BH₃⁷⁺ as two crossed pairs: a lower bound from the local energy, built term by term

An electron moves around these fixed nuclei, with positions (x, y, z) in bohr:
  1: charge 5 at (0.004, 0, 0.005)
  2: charge 1 at (−0.136, 0.14, −0.331)
  3: charge 1 at (−0.136, −0.14, −0.331)
  4: charge 1 at (−0.276, 0, 0.005)
E is the ground-state energy. In atomic units, without the constant repulsion between the nuclei, H = −∇²/2 + V, where V is the sum over the nuclei of −(charge)/(distance from the nucleus). Write Δ for ∇².
A variational calculation with many Gaussians gives E ≈ −20.872 (computed). The task is to prove a lower bound without a basis set.

Terms that are alike share a coefficient, and are written as sums:
  Σ is over all the nuclei
  Σ_A is over nucleus 1
  Σ_B is over nuclei 2 and 3
  Σ_C is over nucleus 4
  Σ_K is over the pair (1, 4), 0.28 apart
  Σ_L is over the pair (2, 3), 0.28 apart
  Σ_M is over the pairs (1, 2) and (1, 3), 0.39 apart
  Σ_N is over the pairs (2, 4) and (3, 4), 0.39 apart
Inside a sum, a is the electron's distance from the first nucleus and b from the second. So |∇a| = 1 and Δa = 2/a, and c = ∇a·∇b is the cosine of the angle between the directions to the two nuclei. Also r² = x² + y² + z².

The local energy of φ = exp(−S) is
  W = Hφ/φ = V + ΔS/2 − |∇S|²/2.
For any state ψ, integration by parts gives ⟨ψ|H − W|ψ⟩ = ∫|∇ψ − ψ∇φ/φ|²/2 ≥ 0, so E ≥ inf W (Barta's inequality). Here S must be finite inside the region. It may have cusps, but no kink across a surface, which would add a delta function to W. W is concave in the coefficients of S, so optimizing them is a convex problem with one constraint for each configuration, and only a few constraints are active. Adding a multiple of f to S changes W at the rate Δf/2 − ∇S·∇f. It can raise the best bound by at most its coefficient times the sum of these rates, weighted by the active constraints' Lagrange multipliers. Limits are for ε → 0⁺. Where W diverges, the constraint is that its leading coefficient is not negative, and the rates are those of that coefficient. The rates use the printed coefficients. Multipliers and optimized values are only computed. The multipliers add up to 1, apart from those where W diverges, and negligible ones are left out. “Proved” means that W ≥ the bound was verified for all configurations by interval arithmetic on boxes, with 1/r as a coordinate far away, and with each pole bounded through its coefficient. Proved bounds are rounded down, and the gaps and their percentages come from the bounds and E as printed.

Start with S = α Σ_A(a) + β Σ_B(a) + γ Σ_C(a), a product of orbitals on all the nuclei. W's poles at the nuclei must not be negative, so α ≥ 5, β ≥ 1 and γ ≥ 1. But far away all the ∇a are parallel, so |∇S|² tends to at least 64, and the best bound is only −32. S needs each cusp only near its own nucleus.

Each new term comes from a scan of simple ones, with additive constants sized from the variational calculation. Every candidate in turn is added, with all the coefficients roughly optimized, and one is picked by how close its bound comes to the computed E, with a penalty for a long formula. The other candidates shown are sampled afterwards, favouring those that gain, but leaving out any that beat it or nearly tie. Pairs of the candidates shown are tried too, though some may be skipped. A pair is kept only if it looks clearly better than those tried that include the term picked and have no tiny coefficient. The search also tries dropping a term that it added earlier, or changing any additive constant in it. These tries are reported only when they are adopted.

Round 1. About 330 candidates are tried for a term δf, including these:
  f = ln(Σ_A(exp(−4a)) + 0.5 Σ_B(exp(−4a)) + Σ_C(exp(−4a))).
  f = ln(5 Σ_A(exp(−4a)) + Σ_B(exp(−4a)) + Σ_C(exp(−4a))).
  f = (x³ − 3xy²)/(0.05 + r²)², Δf = −36x³/(0.05 + r²)³ + 108xy²/(0.05 + r²)³ + 24r²x³/(0.05 + r²)⁴ − 72r²xy²/(0.05 + r²)⁴.
  f = Σ_L(1/(a² + b²)), Δf = Σ_L(−12/(a² + b²)² + 8a²/(a² + b²)³ + 8b²/(a² + b²)³ + 16abc/(a² + b²)³).
  f = 1/(0.02 + r²), Δf = 8r²/(0.02 + r²)³ − 6/(0.02 + r²)².
  f = ln(Σ(1/(1 + a)²)), for which, with m for the sum, ∇m = Σ((−2/(1 + a)³)∇a), Δm = Σ(6/(1 + a)⁴ − 4/(a(1 + a)³)) and Δf = Δm/m − |∇m|²/m².
  f = Σ_N(b/(0.2 + a)), Δf = Σ_N(2/(b(0.2 + a)) − 2b/(a(0.2 + a)²) − 2c/(0.2 + a)² + 2b/(0.2 + a)³).
With all the coefficients optimized again:
  f | best δ | bound
  ln(Σ_A(exp(−4a)) + 0.5 Σ_B(exp(−4a)) + Σ_C(exp(−4a))) | −0.68 | −22.2
  ln(5 Σ_A(exp(−4a)) + Σ_B(exp(−4a)) + Σ_C(exp(−4a))) | −0.77 | −21.5
  (x³ − 3xy²)/(0.05 + r²)² | no gain (meaning under about 1% of what is left to gain)
  Σ_L(1/(a² + b²)) | no gain
  1/(0.02 + r²) | no gain
  ln(Σ(1/(1 + a)²)) | −2.1 | −23.2
  Σ_N(b/(0.2 + a)) | −0.26 | −27.3
Keep ln(5 Σ_A(exp(−4a)) + Σ_B(exp(−4a)) + Σ_C(exp(−4a))), so that S = α Σ_A(a) + β Σ_B(a) + γ Σ_C(a) + δ ln(5 Σ_A(exp(−4a)) + Σ_B(exp(−4a)) + Σ_C(exp(−4a))).
With δ = −0.77, γ = 0.22, β = 0.14 and α = 2.44, E ≥ −21.48 is proved, which leaves a gap of 0.61 to the computed E.
At the optimum, the active constraints are:
  (1) (−0.09, 0.2, −0.02), 0.22 from nucleus 1: multiplier 0.34
  (2) (0.11, 0, 0.06), 0.12 from nucleus 1: multiplier 0.32
  (3) (−0.3, 0, −0.18), 0.19 from nucleus 4: multiplier 0.29
  (4) (0.14, 0, −0.14), 0.20 from nucleus 1: multiplier 0.05

Round 2. About 310 candidates are tried for a term ηf, including these:
  f = Σ_B(ln(0.02 + a²)), Δf = Σ_B(6/(0.02 + a²) − 4a²/(0.02 + a²)²).
  f = ln(Σ(1/(0.5 + a))), for which, with m for the sum, ∇m = Σ((−1/(0.5 + a)²)∇a), Δm = Σ(2/(0.5 + a)³ − 2/(a(0.5 + a)²)) and Δf = Δm/m − |∇m|²/m².
  f = Σ_L((a − b)⁴), Δf = Σ_L(8(a − b)³/a − 8(a − b)³/b + 24(1 − c)(a − b)²).
  f = Σ_B(ln(0.2 + a²)), Δf = Σ_B(6/(0.2 + a²) − 4a²/(0.2 + a²)²).
  f = ln(Σ(1/(0.1 + a))), for which, with m for the sum, ∇m = Σ((−1/(0.1 + a)²)∇a), Δm = Σ(2/(0.1 + a)³ − 2/(a(0.1 + a)²)) and Δf = Δm/m − |∇m|²/m².
With all the coefficients optimized again:
  f | rates at (1), (2), (3), (4) | weighted sum | best η | bound
  Σ_B(ln(0.02 + a²)) | −2.1, −29, 16, 1.9 | −5.3 | −0.012 | −21.43
  ln(Σ(1/(0.5 + a))) | 0.62, 1.6, −0.61, 1.2 | 0.61 | 0.40 | −21.23
  Σ_L((a − b)⁴) | 0.0045, 0, 0, 0 | 0.0015 | no gain
  Σ_B(ln(0.2 + a²)) | 2.9, −13, 13, 6.5 | 0.92 | 0.086 | −21.42
  ln(Σ(1/(0.1 + a))) | 4.0, 4.7, 2.2, 5.0 | 3.8 | 0.026 | −21.37
Keep ln(Σ(1/(0.5 + a))), so that S = α Σ_A(a) + β Σ_B(a) + γ Σ_C(a) + δ ln(5 Σ_A(exp(−4a)) + Σ_B(exp(−4a)) + Σ_C(exp(−4a))) + η ln(Σ(1/(0.5 + a))).
With η = 0.4, δ = −0.83, γ = 0.31, β = 0.228 and α = 2.43, E ≥ −21.24 is proved, which leaves a gap of 0.37.
At the optimum, the active constraints are:
  (1) (0.07, 0, 0.08), 0.10 from nucleus 1: multiplier 0.28
  (2) (−0.25, 0, −0.17), 0.18 from nucleus 4: multiplier 0.27
  (3) (−0.14, 0.21, −0.03), 0.25 from nucleus 4: multiplier 0.24
  (4) (0.14, 0, −0.2), 0.25 from nucleus 1: multiplier 0.15
  (5) (0.6/ε, 0, 0.8/ε), far away: multiplier 0.06

Round 3. About 310 candidates are tried for a term ζf, including these:
  f = Σ_K(ln(0.2 + ab)), Δf = Σ_K(2a/(b(0.2 + ab)) + 2b/(a(0.2 + ab)) + 2c/(0.2 + ab) − a²/(0.2 + ab)² − b²/(0.2 + ab)² − 2abc/(0.2 + ab)²).
  f = x²y²/(0.2 + r²)², Δf = 2x²/(0.2 + r²)² + 2y²/(0.2 + r²)² − 44x²y²/(0.2 + r²)³ + 24r²x²y²/(0.2 + r²)⁴.
  f = Σ_M(a/(a + b)), Δf = Σ_M(2/(a(a + b)) − 2(2 + c)/(a + b)² − 2a/(b(a + b)²) + 4a(1 + c)/(a + b)³).
  f = Σ_M(ln(0.2 + ab)), Δf = Σ_M(2a/(b(0.2 + ab)) + 2b/(a(0.2 + ab)) + 2c/(0.2 + ab) − a²/(0.2 + ab)² − b²/(0.2 + ab)² − 2abc/(0.2 + ab)²).
  f = z²/(0.02 + r²), Δf = 2/(0.02 + r²) − 14z²/(0.02 + r²)² + 8r²z²/(0.02 + r²)³.
  f = z/(0.05 + r²)², Δf = 24r²z/(0.05 + r²)⁴ − 20z/(0.05 + r²)³.
With all the coefficients optimized again:
  f | rates at (1), (2), (3), (4), (5) | weighted sum | best ζ | bound
  Σ_K(ln(0.2 + ab)) | 7.0, 4.3, 0.39, −3.5, 0 | 2.7 | 0.047 | −21.14
  x²y²/(0.2 + r²)² | 0.11, 0.74, −0.68, 0.29, 0 | 0.11 | no gain
  Σ_M(a/(a + b)) | 6.2, −9.0, −4.4, −5.3, 0 | −2.5 | −0.0088 | −21.22
  Σ_M(ln(0.2 + ab)) | 15, 4.6, −3.2, −1.8, 0 | 4.4 | 0.037 | −21.12
  z²/(0.02 + r²) | −18, −0.52, 12, −16, 0 | −4.7 | no gain
  z/(0.05 + r²)² | −3000, −72, −36, 67, 0 | −860 | −0.00010 | −21.18
Keep Σ_M(ln(0.2 + ab)), so that S = α Σ_A(a) + β Σ_B(a) + γ Σ_C(a) + δ ln(5 Σ_A(exp(−4a)) + Σ_B(exp(−4a)) + Σ_C(exp(−4a))) + η ln(Σ(1/(0.5 + a))) + ζ Σ_M(ln(0.2 + ab)).
With ζ = 0.04, η = 0.5, δ = −0.77, γ = 0.36, β = 0.236 and α = 2.53, E ≥ −21.14 is proved, which leaves a gap of 0.27.
At the optimum, the active constraints are:
  (1) (0.15, 0, 0.19), 0.24 from nucleus 1: multiplier 0.52
  (2) (−0.22, 0, −0.14), 0.16 from nucleus 4: multiplier 0.32
  (3) (0.05, 0, −0.19), 0.20 from nucleus 1: multiplier 0.16
  (4) (0.004 + ε, 0, 0.005), on nucleus 1: εW → α − 3.48δ − 0.723η + 3.9ζ − 5 (to three digits), multiplier 1

Round 4. About 300 candidates are tried for a term κf, including these:
  f = Σ_K(ab/(1 + a + b)), Δf = Σ_K(2a/(b(1 + a + b)) + 2b/(a(1 + a + b)) + 2c/(1 + a + b) − 2a(2 + c)/(1 + a + b)² − 2b(2 + c)/(1 + a + b)² + 4ab(1 + c)/(1 + a + b)³).
  f = ln(Σ(1/(0.1 + a))).
  f = Σ_L(1/(a² + b²)).
  f = ln(Σ(1/(0.1 + a)²)), for which, with m for the sum, ∇m = Σ((−2/(0.1 + a)³)∇a), Δm = Σ(6/(0.1 + a)⁴ − 4/(a(0.1 + a)³)) and Δf = Δm/m − |∇m|²/m².
  f = ln(Σ(1/(0.03 + a²))), for which, with m for the sum, ∇m = Σ((−2a/(0.03 + a²)²)∇a), Δm = Σ(8a²/(0.03 + a²)³ − 6/(0.03 + a²)²) and Δf = Δm/m − |∇m|²/m².
  f = Σ_B(√(0.2 + a²)), Δf = Σ_B(3/√(0.2 + a²) − a²/((0.2 + a²)√(0.2 + a²))).
With all the coefficients optimized again:
  f | rates at (1), (2), (3), (4) | weighted sum | best κ | bound
  Σ_K(ab/(1 + a + b)) | −0.60, 0.83, 0.061, 0.22 | 0.18 | 0.56 | −21.036
  ln(Σ(1/(0.1 + a))) | 8.5, −2.6, 0.75, −6.0 | −2.3 | −0.0039 | −21.117
  Σ_L(1/(a² + b²)) | 28, −59, −46, 0 | −12 | no gain
  ln(Σ(1/(0.1 + a)²)) | 18.5, 3.43, 7.90, −17.4 | −5.4 | −0.0012 | −21.119
  ln(Σ(1/(0.03 + a²))) | 15, −5.8, 1.5, 0 | 6.2 | 0.0038 | −21.110
  Σ_B(√(0.2 + a²)) | −6.2, 5.8, 6.1, 0 | −0.39 | −0.036 | −21.115
Keep Σ_K(ab/(1 + a + b)), so that S = α Σ_A(a) + β Σ_B(a) + γ Σ_C(a) + δ ln(5 Σ_A(exp(−4a)) + Σ_B(exp(−4a)) + Σ_C(exp(−4a))) + η ln(Σ(1/(0.5 + a))) + ζ Σ_M(ln(0.2 + ab)) + κ Σ_K(ab/(1 + a + b)).
With κ = 0.55, ζ = 0.04, η = 0.38, δ = −0.662, γ = 0.308, β = 0.223 and α = 2.695, E ≥ −21.04 is proved, which leaves a gap of 0.17.
At the optimum, the active constraints are:
  (1) (0.144, 0, 0.163), 0.21 from nucleus 1: multiplier 0.53
  (2) (−0.14, 0, −0.17), 0.21 from nuclei 2 and 3: multiplier 0.28
  (3) (−0.14, 0, 0.06), 0.15 from nuclei 1 and 4: multiplier 0.1
  (4) (−0.18, 0, −0.41), 0.17 from nuclei 2 and 3: multiplier 0.06
  (5) (0.33, 0, −0.21), 0.39 from nucleus 1: multiplier 0.03
  (6) (0.004 + ε, 0, 0.005), on nucleus 1: εW → α − 3.48δ − 0.723η + 3.9ζ + 0.219κ − 5 (to three digits), multiplier 0.59

Round 5. About 300 candidates are tried for a term νf, including these:
  f = ln(2 Σ_A(exp(−10a)) + Σ_B(exp(−10a)) + Σ_C(exp(−10a))).
  f = z²/(0.2 + r²)², Δf = 2/(0.2 + r²)² − 28z²/(0.2 + r²)³ + 24r²z²/(0.2 + r²)⁴.
  f = Σ_B(ln(0.05 + a²)), Δf = Σ_B(6/(0.05 + a²) − 4a²/(0.05 + a²)²).
  f = Σ_M(1/(a² + b²)), Δf = Σ_M(−12/(a² + b²)² + 8a²/(a² + b²)³ + 8b²/(a² + b²)³ + 16abc/(a² + b²)³).
  f = Σ_L((a − b)²), Δf = Σ_L(12 − 4a/b − 4b/a − 4c).
  f = ln(Σ(exp(−10a))), for which, with m for the sum, ∇m = Σ((−10 exp(−10a))∇a), Δm = Σ((100 − 20/a) exp(−10a)) and Δf = Δm/m − |∇m|²/m².
  f = Σ_M(ln(0.02 + ab)), Δf = Σ_M(2a/(b(0.02 + ab)) + 2b/(a(0.02 + ab)) + 2c/(0.02 + ab) − a²/(0.02 + ab)² − b²/(0.02 + ab)² − 2abc/(0.02 + ab)²).
With all the coefficients optimized again:
  f | rates at (1), (2), (3), (4), (5), (6) | weighted sum | best ν | bound
  ln(2 Σ_A(exp(−10a)) + Σ_B(exp(−10a)) + Σ_C(exp(−10a))) | 14, 9.8, −5.5, 6.1, 37, −9.5 | 5.5 | 0.013 | −20.999
  z²/(0.2 + r²)² | −19, −16, 11, −15, −0.44, 0 | −14 | −0.0010 | −21.029
  Σ_B(ln(0.05 + a²)) | −27, 63, −4.5, 35, −19, 0 | 4.4 | 0.0062 | −21.018
  Σ_M(1/(a² + b²)) | 130, −740, 120, 180, 110, 0 | −110 | −0.00014 | −21.026
  Σ_L((a − b)²) | 0.23, 1.7, 0.45, 2.8, 0.31, 0 | 0.82 | 0.043 | −21.007
  ln(Σ(exp(−10a))) | 16, 3.5, −13, 5.2, 38, −9.1 | 4.2 | 0.0021 | −21.031
  Σ_M(ln(0.02 + ab)) | −39, 24, −5.4, −2.6, −31, 39 | 7.4 | no gain
Keep ln(2 Σ_A(exp(−10a)) + Σ_B(exp(−10a)) + Σ_C(exp(−10a))), so that S = α Σ_A(a) + β Σ_B(a) + γ Σ_C(a) + δ ln(5 Σ_A(exp(−4a)) + Σ_B(exp(−4a)) + Σ_C(exp(−4a))) + η ln(Σ(1/(0.5 + a))) + ζ Σ_M(ln(0.2 + ab)) + κ Σ_K(ab/(1 + a + b)) + ν ln(2 Σ_A(exp(−10a)) + Σ_B(exp(−10a)) + Σ_C(exp(−10a))).
With ν = 0.013, κ = 0.65, ζ = 0.043, η = 0.3, δ = −0.716, γ = 0.272, β = 0.186 and α = 2.56, E ≥ −21.003 is proved, which leaves a gap of 0.13.

In all, S = 2.56 Σ_A(a) + 0.186 Σ_B(a) + 0.272 Σ_C(a) − 0.716 ln(5 Σ_A(exp(−4a)) + Σ_B(exp(−4a)) + Σ_C(exp(−4a))) + 0.3 ln(Σ(1/(0.5 + a))) + 0.043 Σ_M(ln(0.2 + ab)) + 0.65 Σ_K(ab/(1 + a + b)) + 0.013 ln(2 Σ_A(exp(−10a)) + Σ_B(exp(−10a)) + Σ_C(exp(−10a)))
gives E ≥ −21.003. The gap is 0.63% of the binding energy, −E.